Width of the first band of the optical superlattice −0.8 cos 2x − cos 4x − 0.8 cos 6x + cos 8x

An atom on the infinite line has H = −d²/dx² + V with V = −0.8 cos 2x − cos 4x − 0.8 cos 6x + cos 8x, of period π, in recoil units. Bound the width of band 1, counting the lowest as 1.

Bounds are rounded outwards (lower ones down, upper ones up). Percentages, and bounds on the width for this V, come from the printed numbers.

V is even, so by Floquet theory gap n lies between the levels aₙ and bₙ that grow out of cos nx and sin nx. Band 1 runs from a₀ to min(a₁, b₁), and bounding all three as below shows that these are a₀ and a₁. Subdividing the period proves V ≥ v = −1.76, against −3.6 from the amplitudes alone.

a₀ is the lowest level among 1, cos 2x, cos 4x, …, where
V × 1 = −0.8 cos 2x − cos 4x − 0.8 cos 6x + cos 8x
V cos 2x = −0.4 − 0.5 cos 2x − 0.8 cos 4x − 0.4 cos 8x + 0.5 cos 10x
V cos 4x = −0.5 − 0.8 cos 2x + 0.5 cos 4x − 0.4 cos 6x − 0.5 cos 8x − 0.4 cos 10x + 0.5 cos 12x
Twice the mean of f(H − E)g, for f and g up to cos 4x, is the matrix

  [−2E, −0.8, −1]
  [−0.8, 3.5 − E, −0.8]
  [−1, −0.8, 16.5 − E]

At E = −0.13 its pivots in Gaussian elimination (exact in sign) are 0.260, 1.17 and −0.0797. As one is negative, min–max gives a₀ < −0.13. On the omitted waves H − E ≥ q² + v − E, where q ≥ 6 is the wave number. So the Schur complement is at least the matrix minus Σ uuᵀ/(q² + v − E), with u each wave's column of couplings. For the lower bound take E = −0.146:

omitted | u | denominator
cos 6x | (−0.8, 0, −0.4) | 36 − 1.76 + 0.146 = 34.386
cos 8x | (1, −0.4, −0.5) | 64 − 1.76 + 0.146 = 62.386
cos 10x | (0, 0.5, −0.4) | 100 − 1.76 + 0.146 = 98.386
cos 12x | (0, 0, 0.5) | 144 − 1.76 + 0.146 = 142.386

The entries that change are
(1, 1): 0.292 − 0.64/34.386 − 1/62.386 ≈ 0.2573585
(1, 2): −0.8 + 0.4/62.386 ≈ −0.7935883
(1, 3): −1 − 0.32/34.386 + 0.5/62.386 ≈ −1.0012915
(2, 2): 3.646 − 0.16/62.386 − 0.25/98.386 ≈ 3.6408943
(2, 3): −0.8 − 0.2/62.386 + 0.2/98.386 ≈ −0.8011730
(3, 3): 16.646 − 0.16/34.386 − 0.25/62.386 − 0.16/98.386 − 0.25/142.386 ≈ 16.6339576

The pivots become 0.257, 1.19 and 0.0708. As none is negative, a₀ ≥ −0.146.

a₁ is the lowest level among cos x, cos 3x, cos 5x, …, where
V cos x = −0.4 cos x − 0.9 cos 3x − 0.9 cos 5x + 0.1 cos 7x + 0.5 cos 9x
V cos 3x = −0.9 cos x − 0.4 cos 3x + 0.1 cos 5x − 0.5 cos 7x − 0.4 cos 9x + 0.5 cos 11x
V cos 5x = −0.9 cos x + 0.1 cos 3x − 0.4 cos 7x − 0.5 cos 9x − 0.4 cos 11x + 0.5 cos 13x
Up to cos 5x the matrix is

  [0.6 − E, −0.9, −0.9]
  [−0.9, 8.6 − E, 0.1]
  [−0.9, 0.1, 25 − E]

At E = 0.469 its pivots are 0.131, 1.95 and −0.651. As one is negative, a₁ < 0.469. For the lower bound take E = 0.465:

omitted | u | denominator
cos 7x | (0.1, −0.5, −0.4) | 49 − 1.76 − 0.465 = 46.775
cos 9x | (0.5, −0.4, −0.5) | 81 − 1.76 − 0.465 = 78.775
cos 11x | (0, 0.5, −0.4) | 121 − 1.76 − 0.465 = 118.775
cos 13x | (0, 0, 0.5) | 169 − 1.76 − 0.465 = 166.775

The entries that change are
(1, 1): 0.135 − 0.01/46.775 − 0.25/78.775 ≈ 0.131613
(1, 2): −0.9 + 0.05/46.775 + 0.2/78.775 ≈ −0.896392
(1, 3): −0.9 + 0.04/46.775 + 0.25/78.775 ≈ −0.895971
(2, 2): 8.135 − 0.25/46.775 − 0.16/78.775 − 0.25/118.775 ≈ 8.125519
(2, 3): 0.1 − 0.2/46.775 − 0.2/78.775 + 0.2/118.775 ≈ 0.094869
(3, 3): 24.535 − 0.16/46.775 − 0.25/78.775 − 0.16/118.775 − 0.25/166.775 ≈ 24.525560

The pivots become 0.132, 2.02 and 0.563. As none is negative, a₁ ≥ 0.465.

So 0.595 ≤ a₁ − a₀ ≤ 0.615. With other numbers of waves in each sector:

waves | a₀ | a₁ | uncertainty/width | time
1 | [−0.19, 0.01] | [0.44, 0.61] | 61% | 3 ms
2 | [−0.153, −0.089] | [0.463, 0.501] | 17% | 3 ms
3 | [−0.146, −0.130] | [0.4657, 0.4682] | 3.0% | 3 ms
4 | [−0.1453, −0.1394] | [0.4657, 0.4682] | 1.4% | 3 ms
5 | [−0.145066, −0.145027] | [0.465789, 0.465808] | 0.0095% | 3 ms
6 | [−0.1450651, −0.1450603] | [0.4657895, 0.4657923] | 0.0012% | 3 ms
7 | [−0.14506497, −0.14506414] | [0.46578953, 0.46578958] | 0.00014% | 3 ms

The width therefore lies in [0.61085367, 0.61085455], about 61% of the free value 1 − 0.

A band's Wannier function is centred on x = 0 if its two edges have the same parity, and on π/2 otherwise (Kohn, Zak). Certified with up to 24 waves, and rounded outwards:

band | bottom | top | centre
1 | a₀ ≥ −0.15 | a₁ ≤ 0.47 | 0
2 | b₁ ≥ 1.37 | a₂ ≤ 3.55 | π/2
3 | b₂ ≥ 4.46 | a₃ ≤ 8.69 | π/2

Changing one amplitude:

amplitude of cos 8x | width of band 1
−1 | [0.594, 0.595]
0 | [0.603, 0.604]
0.5 | [0.607, 0.608]
1 | [0.610, 0.611]
2 | [0.617, 0.618]
3 | [0.623, 0.624]